Temple and Schur bounds for Ni₆ as a triangle with a dangling site on each vertex

All 6 sites are Ni²⁺ (s = 1). H = Σ J Sᵢ·Sⱼ over 6 bonds (model values, cm⁻¹):
J = 4 on 1–4, 2–5, 3–6
J = −4 on 1–2, 1–3, 2–3
Bound E(S), the lowest energy of total spin S, and find the ground state's spin.

Bounds are rounded outwards (lower ones down, upper ones up), and the terms of Schur's sum are rounded up. Errors and differences come from the printed numbers.

With S(…) summing spins, H is H₀ = −4 S₁·S₃ − 4 S(1,3)·S₂ plus V = 4 S₁·S₄ + 4 S₂·S₅ + 4 S₃·S₆. If S(1,3), S(1,2,3), S(1,2,3,6) and S(1,2,3,5,6) have spins a, b, c and d, H₀ has Kambe's levels ε = −2 b(b+1) + 12. Piece by piece,
  4 S₁·S₄ ≥ −4×1×(1 + 1) = −8
  4 S₂·S₅ ≥ −4×1×(1 + 1) = −8
  4 S₃·S₆ ≥ −4×1×(1 + 1) = −8
So V ≥ −8 − 8 − 8 = −24.

By Weyl, a sector's nth level is at least its nth ε − 24; ρ is this bound for n = 2. Its first Kambe state has ⟨H⟩ = η ≥ E, where each bond of V adds J × projection factors × the dot product of the groups it joins. V's squared elements w to other states follow from 6j symbols, and only nonzero ones are listed. Temple gives E ≥ η − Σw/(ρ − η) if η < ρ. The Schur complement gives E ≥ L if L < ρ and Σ w/(ε − 24 − L) ≤ η − L.

S = 0, 15 multiplets: (a, b, c, d) = (2, 3, 2, 1) at ε = −12, (1, 2, 1, 1) at 0, (2, 2, 1, 1) at 0, (1, 2, 2, 1) at 0, …
  η = −12 + 4×(2/3)×(−2) + 4×(4/9)×(−3) + 4×(1/3)×(−4) = −28, and ρ = −24.
  To (1, 2, 1, 1) at 0: w = 4²×7/20 = 5.6
  To (2, 2, 1, 1) at 0: w = (4 + 2×4)²×7/60 = 16.8
  To (1, 2, 2, 1) at 0: w = (4 + 2×4)²×7/60 = 16.8
  To (2, 2, 2, 1) at 0: w = (4 − 2×4 − 2×4)²×7/180 = 5.6
  Temple: E ≥ −28 − 44.8/4 ≥ −39.20, worse than Weyl's −36.
  Schur: L = −32.99 works, as 5.6/8.99 + 16.8/8.99 + 16.8/8.99 + 5.6/8.99 ≤ 0.623 + 1.869 + 1.869 + 0.623 = 4.984 ≤ 4.99.

S = 1, 36 multiplets: (a, b, c, d) = (2, 3, 2, 1) at ε = −12, (2, 3, 2, 2) at −12, (2, 3, 3, 2) at −12, (1, 2, 1, 0) at 0, …
  η = −12 + 4×(2/3)×(−1) + 4×(4/9)×(−3) + 4×(1/3)×(−4) = −76/3, between −25.334 and −25.333. The lowest ε is degenerate, so Weyl's E ≥ −36 stands.

S = 2, 40 multiplets: (a, b, c, d) = (2, 3, 2, 1) at ε = −12, (2, 3, 2, 2) at −12, (2, 3, 3, 2) at −12, (2, 3, 2, 3) at −12, …
  η = −12 + 4×(2/3) + 4×(4/9)×(−3) + 4×(1/3)×(−4) = −20. The lowest ε is degenerate, so Weyl's E ≥ −36 stands.

S = 3, 29 multiplets: (a, b, c, d) = (2, 3, 2, 2) at ε = −12, (2, 3, 3, 2) at −12, (2, 3, 2, 3) at −12, (2, 3, 3, 3) at −12, …
  η = −12 + 4×(10/27)×2 + 4×(4/9)×(−1) + 4×(1/3)×(−4) = −436/27, between −16.149 and −16.148. The lowest ε is degenerate, so Weyl's E ≥ −36 stands.

Diagonalization certifies −30.569 ≤ E(0) ≤ −30.568. Errors from that upper end, relative to η − E ≈ −28 + 30.568 = 2.568, with Schur and Ritz keeping the lowest Kambe states exactly:
  Weyl: ≥ −36 (212%)
  Temple: ≥ −39.20 (336%)
  1 state: ≥ −32.99 (94%), ≤ −28 (100%)
  5 states: ≥ −30.88 (12%), ≤ −30.21 (14%)
  14 states: ≥ −30.604 (1.4%), ≤ −30.546 (0.86%)
Second-order perturbation theory, −28 − 5.6/12 − 16.8/12 − 16.8/12 − 5.6/12 ≈ −31.73, is too low by 45% of η − E.

For other spins Weyl gives E(4) ≥ −36 from (2, 3, 2, 3), E(5) ≥ −36 from (2, 3, 3, 4), E(6) ≥ −36 from (2, 3, 4, 5). Schur improves that to E(6) ≥ −0.01. That leaves S = 0, 1, 2, 3, 4 and 5 open. With every sector diagonalized, E(0) ≤ −30.568 and any other spin has E ≥ −28.82, so 0 is lowest, by at least 1.748 cm⁻¹.